A Delsarte–Yudin test of the axes through an eigenspace embedding of the polar graph of Sp(6, 2) as a ground state of 1/r⁴ on ℝP³⁴

N = 63 undirected axes in ℝ³⁵ act as classical particles. Two at an angle θ have the distance r = sin θ. The energy E sums 1/r⁴ over all 1953 pairs, and E₀ is its minimum. The candidate is the axes through the vertices of the polar graph of Sp(6, 2), which is distance-regular with intersection array {30, 16; 1, 15}, projected on the eigenspace 3 of its adjacency matrix and normalized.

Bounds are rounded outwards (lower ones down, upper ones up). Unlike other decimals, differences from a bound (also as percentages) use its printed value.

A vertex has 30, 32 others at graph distances 1, 2. The eigenvalue equation for the inner products t_i at distance i reads 30t₁ = 3, 1 + 13t₁ + 16t₂ = 3t₁, so they are 1/10, −1/8. Their squares sum to 9/5 over all vertices, which confirms the dimension 63/(9/5) = 35. For axes these inner products are squared.

With t = cos²θ, a pair has f(t) = 1/(1 − t)². The zonal polynomials of ℝP³⁴ are P₁ = (35t − 1)/34, P₂ = (481t² − 74t + 1)/408, P₃ = (22919t³ − 7995t² + 585t − 5)/15504, … Decimals are calculated from unrounded values, and then rounded.
t | partners n | f | P₁ | P₂ | P₃
1/100 | 30 | 10000/9801 | −13/680 | 1027/1360000 | 4.7355×10⁻⁶
1/64 | 32 | 4096/3969 | −29/2176 | −53/557056 | 0.00014681
So E/N = ½ Σ n f = 15279856/480249. The candidate's structure factors S_k = 1 + Σ n P_k are S₁ = 0, S₂ = 1.0196, S₃ = 1.0048, so it's a 1-design. Any configuration's S_k are sums of squares, and for h = Σ c_k P_k,
2E/N = 63c₀ − h(1) + Σ n (f − h) + Σ_(k≥1) c_k S_k.
A bound needs h ≤ f and c₁, c₂, … ≥ 0.

Interpolating f at its own 1/100, 1/100, 1/64, 1/64 gives Newton coefficients 10000/9801, 2.0612203, 3.14688981, 4.26650569, and h = 1.06534908 + 2.50712709 P₁ + 3.80280724 P₂ + 2.88616014 P₃. It proves E₀/N ≥ 28.427, and misses the candidate by (c₂S₂ + c₃S₃)/2 ≈ 3.39.

With S₁ = 0 the 62 partners have the mean t = 2/155, so Jensen's inequality suggests a tangent nearby. At t = 1/78, f = 6084/5929 and f′ = 949104/456533, so the tangent is h = 1.05888787 + 2.01954019 P₁. The slack f − h = (6084/456533)(t − 1/78)²(233 − 156t)/(1 − t)² is nonnegative on [0, 1). Hence E₀/N ≥ (63c₀ − h(1))/2 ≈ (63 × 1.05888787 − 18252/5929)/2, and
31.815753 ≤ E₀/N ≤ 31.816529.

These bounds differ by 0.000776, which is 0.064% of the 1.22 saved over random positions. Of the slack, 48.5% comes from t = 1/100 and 51.5% from t = 1/64. The best of 23 numerical descents stops 0.0010 per particle above the candidate, so its optimality is left open here.